The 1sσ level of NeF¹⁸⁺ at R = 0.1 bohr

An electron in ℝ³ has H = −½Δ − 10/r_A − 9/r_B in atomic units, with A and B fixed 0.1 apart. In ξ = (r_A+r_B)/0.1 and η = (r_B−r_A)/0.1, 1sσ has axial angular momentum m = 0, no node in ξ and no node in η. We enclose the 1sσ eigenvalue E.

Bounds are rounded outwards (lower ones down, upper ones up). Gaps and percentages come from the printed numbers, unless stated otherwise.

At R = 0 the level is the 1s state of charge 19, at −361/2. At large R, 1sσ becomes A's n = 1 parabolic state with n₁ = 0, n₂ = 0, at −50.

With E = −200p², 2r_Ar_B(H−E) splits into
X = −∂(ξ²−1)∂ + p²(ξ²−1) − 1.9ξ on ξ > 1 and Y = −∂(1−η²)∂ + p²(1−η²) − 0.1η on |η| < 1.
Let α be X's lowest eigenvalue, and β Y's lowest. Both grow with p, and they cancel at the p of 1sσ. So any p and λ with α ≥ λ ≥ −β prove E ≥ −200p², and the reverse inequalities prove the reverse.

For a lower bound take p = 0.82 and λ = −0.43, and put ν = 1.9/2p = 95/82 and x = 1.64(ξ−1). Expand in Laguerre functions, f = e^(−x/2) Σ cₖLₖ(x). X is the diagonal 3.28(k+1/2) − ν(ν−1) − 1.9, plus D†D with D = x d/dx + x/2 − 13/82. D†D is a sum of squares that link neighbouring k. Dropping the squares that reach k ≥ 2 can only lower X + 0.43. It leaves a diagonal tail ≥ 6.54 and this form, exact in the proof and rounded here:
−0.01367c₀² + 3.266c₁² + (0.1585c₀ + c₁)².
Gaussian elimination, here and below on the exact form, gives the pivots 0.0115 (c₀), 2.07 (c₁). Each negative one counts an eigenvalue under λ, and with no negative pivot, α ≥ −0.43.

On series Σ (2l+1)uₗPₗ(η) of Legendre polynomials, Y − 0.43 has the form Σ [(2l+1)(l²+l−0.53)uₗ² + 0.1(l+1)(uₗ−uₗ₊₁)² + 0.6724(l+1)(l+2)(uₗ−uₗ₊₂)²/(2l+3)]. Dropping the squares that reach l ≥ 4 leaves a tail ≥ 19.47 and this symmetric 4×4 band matrix:
l | diagonal | to l+1 | to l+2 | pivot
0 | 0.01827 | −0.1 | −0.4483 | 0.0183
1 | 5.517 | −0.2 | −0.8069 | 4.97
2 | 28.30 | −0.3 | – | 15.9
3 | 81.40 | – | – | 81.2
With no negative pivot, β ≥ 0.43 and E ≥ −200(0.82)² ≥ −134.5.

For an upper bound keep every square, but set the coefficients with k ≥ 2 or l ≥ 4 to zero, which can only raise α and β. At p = 0.815, λ = −0.44 and ν = 190/163, X + 0.44 gives
−0.02308c₀² + 3.237c₁² + (0.1656c₀ + c₁)² + (−0.8344c₁)²,
which is about −0.11 at (c₀, c₁) = (21, −1), so α < −0.44. Y − 0.44 gives Σ [(2l+1)(l²+l−0.54)uₗ² + 0.1(l+1)(uₗ−uₗ₊₁)² + 0.664225(l+1)(l+2)(uₗ−uₗ₊₂)²/(2l+3)], which is about −0.088 at (u₀, u₁, u₂, u₃) = (35, 1, 1, 0). So β < 0.44 and E < −132.8.

Keeping N Laguerre and L Legendre terms, and tuning p, gives these bounds on E. The spreads are the distances between the two bounds on α, and on β, at the true p.
N | L | α spread | β spread | lower | upper | gap/(−E) | time
0 | 0 | – | – | −194 | none | – | 6 ms
2 | 2 | 0.0009 | 0.4 | −181 | −132 | 37% | 6 ms
2 | 4 | 0.0009 | 0.0003 | −133.426 | −133.342 | 0.063% | 5 ms
3 | 6 | 8×10⁻⁵ | 2×10⁻⁸ | −133.3648 | −133.3591 | 0.0043% | 5 ms
4 | 6 | 1×10⁻⁵ | 2×10⁻⁸ | −133.36143 | −133.36068 | 0.00056% | 7 ms
5 | 6 | 2×10⁻⁶ | 2×10⁻⁸ | −133.36102 | −133.36088 | 0.00010% | 5 ms
6 | 6 | 4×10⁻⁷ | 2×10⁻⁸ | −133.360953 | −133.360924 | 2.2×10⁻⁵% | 5 ms
8 | 6 | 2×10⁻⁸ | 2×10⁻⁸ | −133.3609366 | −133.3609336 | 2.2×10⁻⁶% | 7 ms
The first row, with no squares, solves 2p + 0.95/p − 0.9025/p² = 2. With long cuts but one whole group of squares omitted, the bound is −181 without p²(1−η²) (36% too low), −140.5 without 0.1(1−η) (5.4% too low) and −134.8 without D†D (1.1% too low).

Uncertified, the eigenfunctions of X and Y for 1sσ have ⟨ξ⟩ = 1.656, ⟨ξ²⟩ = 3.162, ⟨η⟩ = 0.039 and ⟨η²⟩ = 0.354. So ⟨1/r_A⟩ = 20(1.656 + 0.039)/(3.162 − 0.354) = 12.1, ⟨1/r_B⟩ = 20(1.656 − 0.039)/(3.162 − 0.354) = 11.5. Their unrounded values give ⟨−½Δ⟩ = 91.0 and, by the virial theorem, dE/dR = 424.

Changing B's charge at R = 0.1, cuts that reach a gap of 0.01% before rounding give:
Z_B | p | N | L | E
0 | 0.50 | 1 | 4 | [−50.005, −49.999]
2.25 | 0.58 | 3 | 5 | [−67.432, −67.430]
4.5 | 0.66 | 3 | 5 | [−86.989, −86.984]
6.75 | 0.74 | 3 | 5 | [−108.87, −108.86]
9 | 0.82 | 3 | 5 | [−133.37, −133.35]